A correlation in the Ising model with three-spin terms on the hyperkagome lattice

The infinite hyperkagome lattice has sites A to F in each cell (x,y,z). The bonds are A–B(1,0,0), A–C, A–D, A–F(0,0,−1), B–C, B–E, B–F(−1,0,−1), C–D, C–E, D–E(0,−1,0), D–F, E–F(0,1,0) and their translates, where a bare letter means cell 0. Each site has a spin + or −, and δᵢⱼ is 1 for equal spins and 0 otherwise. Likewise uᵢ = 1 marks a + spin, and tᵢⱼₖ = 1 three spins whose product is +. The Boltzmann weight has a factor (2/3)^δᵢⱼ for each bond and (4/3)^(tᵢⱼₖ) for each triangle of bonds. Bound ⟨δᵢⱼ⟩ on sites E and F(0,1,0), averaged over the lattice's symmetries, in any periodic Gibbs state.

Bounds are rounded outwards (lower ones down, upper ones up), and the gaps between them come from the printed numbers.

Averaging over lattice symmetries keeps a state Gibbs. In a Gibbs state any finite set of free sites has Boltzmann probabilities given its boundary (the Dobrushin–Lanford–Ruelle equations), but the boundary's distribution is unknown. So any quantity's average lies between its least and greatest conditional mean, and terms that average to zero by symmetry may be added to it first. The tables give these conditional means, with one boundary state for each distinct row of means, and in each ⟨X⟩ is the wanted average.

Let site 0 = A be free, with the boundary 1 = B(1,0,0), 2 = C, 3 = D, 4 = F(0,0,−1). Take X = (δ₀₁ + δ₀₂ + δ₀₃ + δ₀₄)/4, Y = (δ₁₄ + δ₂₃)/2, V = u₀ and W = (u₁ + u₂ + u₃ + u₄)/4. By symmetry ⟨X⟩ = ⟨Y⟩ and ⟨V⟩ = ⟨W⟩.
boundary | odds +:− | X | Y | V | W | X − (3/13)(X − Y) + (1/13)(V − W) | X − (1/17)(X − Y) − (6/29)(V − W)
++++ | 256:729 | 256/985 | 1 | 256/985 | 1 | 0.37376 | 0.457
+++− | 4:9 | 21/52 | 1/2 | 4/13 | 3/4 | 0.392 | 247/493
++−− | 9:16 | 1/2 | 0 | 9/25 | 1/2 | 0.374 | 0.500
+−−+ | 16:9 | 1/2 | 1 | 16/25 | 1/2 | 0.626 | 0.500
+−−− | 9:4 | 21/52 | 1/2 | 9/13 | 1/4 | 0.460 | 0.318
−−−− | 9:1 | 1/10 | 1 | 9/10 | 0 | 0.377 | −0.033
X − (3/13)(X − Y) + (1/13)(V − W) is least at ++++, so ⟨X⟩ ≥ 0.3737. X − (1/17)(X − Y) − (6/29)(V − W) is greatest at +++−, so ⟨X⟩ ≤ 247/493.

Let sites 0 = A and 1 = B(1,0,0) be free, with the boundary 2 = C, 3 = D, 4 = F(0,0,−1), 5 = C(1,0,0), 6 = E(1,0,0). Take X = δ₀₁, Y = (δ₀₄ + δ₁₄)/2, V = (u₂ + u₅)/2 and W = u₄. By symmetry ⟨X⟩ = ⟨Y⟩ and ⟨V⟩ = ⟨W⟩.
boundary | odds ++:+−:−+:−− | X | Y | V | W | X − (3/5)(X − Y) + (2/43)(V − W) | X − (5/16)(X − Y) + (2/23)(V − W)
+++++ | 1024:2916:2916:6561 | 0.565 | 0.294 | 1 | 1 | 0.402 | 0.480
++++− | 256:576:729:1296 | 0.543 | 0.318 | 1 | 1 | 0.408 | 0.473
+++−+ | 256:576:729:1296 | 0.543 | 0.318 | 1/2 | 1 | 0.385 | 0.429
+++−− | 256:144:729:324 | 0.3992 | 0.4766 | 1/2 | 1 | 0.422 | 0.380
++−++ | 64:144:144:81 | 145/433 | 225/433 | 1 | 0 | 0.492 | 0.480
++−+− | 36:64:81:36 | 72/217 | 1/2 | 1 | 0 | 0.479 | 0.471
++−−+ | 36:64:81:36 | 72/217 | 1/2 | 1/2 | 0 | 0.456 | 0.428
++−−− | 36:16:81:9 | 45/142 | 115/284 | 1/2 | 0 | 0.393 | 0.388
+−++− | 4:9:9:16 | 10/19 | 13/38 | 1 | 1 | 0.416 | 0.469
+−+−+ | 4:9:9:16 | 10/19 | 13/38 | 1/2 | 1 | 0.393 | 0.425
+−+−− | 16:9:36:16 | 32/77 | 1/2 | 1/2 | 1 | 0.443 | 0.398
+−−+− | 81:144:144:64 | 145/433 | 208/433 | 1 | 0 | 0.469 | 0.467
+−−−+ | 81:144:144:64 | 145/433 | 208/433 | 1/2 | 0 | 0.445 | 0.424
+−−−− | 81:36:144:16 | 97/277 | 106/277 | 1/2 | 0 | 0.393 | 0.404
−++−+ | 4:9:9:16 | 10/19 | 13/38 | 0 | 1 | 3017/8170 | 0.382
−++−− | 16:9:36:16 | 32/77 | 1/2 | 0 | 1 | 0.420 | 0.355
−+−−+ | 81:144:144:64 | 145/433 | 208/433 | 0 | 0 | 0.422 | 0.380
−+−−− | 81:36:144:16 | 97/277 | 106/277 | 0 | 0 | 0.370 | 0.360
−−+−− | 16:9:9:4 | 10/19 | 25/38 | 0 | 1 | 0.559 | 0.4805
−−−−− | 81:36:36:4 | 85/157 | 40/157 | 0 | 0 | 0.3694 | 0.452
X − (3/5)(X − Y) + (2/43)(V − W) is least at −++−+, so ⟨X⟩ ≥ 3017/8170. X − (5/16)(X − Y) + (2/23)(V − W) is greatest at −−+−−, so ⟨X⟩ ≤ 0.4805.

Let sites 0 = F(0,0,−1), 1 = A and 2 = B(1,0,0) be free, with the boundary 3 = D(0,0,−1), 4 = E(0,−1,−1), 5 = C, 6 = D, 7 = C(1,0,0), 8 = E(1,0,0). Take X = (δ₀₁ + δ₀₂ + δ₁₂)/3, Y = (δ₀₃ + δ₀₄ + δ₁₅ + δ₁₆ + δ₂₇ + δ₂₈)/6 and V = (δ₃₄ + δ₅₆ + δ₇₈)/3. By symmetry ⟨X⟩ = ⟨Y⟩ and ⟨X⟩ = ⟨V⟩.
boundary | X | Y | V | X + (13/56)(X − Y) + (1/42)(X − V) | X − (24/47)(X − Y) − (2/45)(X − V)
++++++ | 0.42816 | 0.40479 | 1 | 0.420 | 0.4416
+++++− | 0.424 | 0.429 | 2/3 | 0.417 | 0.437
++++−− | 0.4008 | 0.2988 | 1 | 0.4102 | 0.375
+++−+− | 0.421 | 0.461 | 1/3 | 0.414 | 0.438
+++−−− | 181/447 | 317/894 | 2/3 | 0.4104 | 0.391
++−−−− | 0.4297 | 0.2876 | 1 | 0.449 | 0.382
+−+−+− | 13/31 | 1/2 | 0 | 0.411 | 0.4419
+−+−−− | 0.4103 | 0.4135 | 1/3 | 0.411 | 0.409
+−−−−− | 43/97 | 0.357 | 2/3 | 0.458 | 0.409
−−−−−− | 265/499 | 157/499 | 1 | 0.570 | 0.441
X + (13/56)(X − Y) + (1/42)(X − V) is least at ++++−−, so ⟨X⟩ ≥ 0.4102. X − (24/47)(X − Y) − (2/45)(X − V) is greatest at +−+−+−, so ⟨X⟩ ≤ 0.4419.

Using every such identity gives a linear program for the boundary states' probabilities. Each row below adds one set of free sites, which replaces any that it contains. Gaps are relative to |⟨δᵢⱼ⟩ − 1/2|, the distance from random states, which is 0.0813 at the last row's midpoint.
region added | unknowns | ⟨δᵢⱼ⟩ ≥ | ⟨δᵢⱼ⟩ ≤ | gap | time
each single site | 7 | 0.374 | 0.501 | 156% | <0.01 s
A, B(1,0,0) | 20 | 0.408 | 0.435 | 33% | <0.01 s
F(0,0,−1), A, B(1,0,0) | 16 | 0.410 | 0.433 | 28% | <0.01 s
A, C, B(1,0,0) | 52 | 0.411 | 0.427 | 20% | 0.03 s
A, C, D, B(1,0,0) | 128 | 0.4159 | 0.4219 | 7.4% | 0.08 s
F(0,0,−1), A, C, D, B(1,0,0) | 76 | 0.4160 | 0.4219 | 7.3% | 0.03 s
F(0,0,−1), A, B, C, E, B(1,0,0) | 348 | 0.4178 | 0.4197 | 2.3% | 0.6 s
F(0,0,−1), A, B, C, D, E, B(1,0,0) | 528 | 0.4180 | 0.4195 | 1.8% | 2 s
F(0,0,−1), A, C, A(1,0,0), B(1,0,0), C(1,0,0), D(1,0,0), B(2,0,0) | 1,584 | 0.4181 | 0.4193 | 1.5% | 29 s

In row 6, the range is [0.3911, 0.4352] from one region and its own symmetries alone, [0.4001, 0.4240] with identities between single sites and [0.4160, 0.4219] with those between pairs. The largest shifts, in total variation, that each neighbour alone can cause in a site's distribution sum to as much as 4×108/325 ≈ 1.33, so Dobrushin's criterion does not apply. With the weight (2/3)^(δᵢⱼ) changed to w^(δᵢⱼ), row 6 gives [0.3522, 0.3680] at w = 1/3, [0.3790, 0.3914] at w = 1/2, [0.4490, 0.4509] at w = 4/5 and [0.4680, 0.4688] at w = 7/8.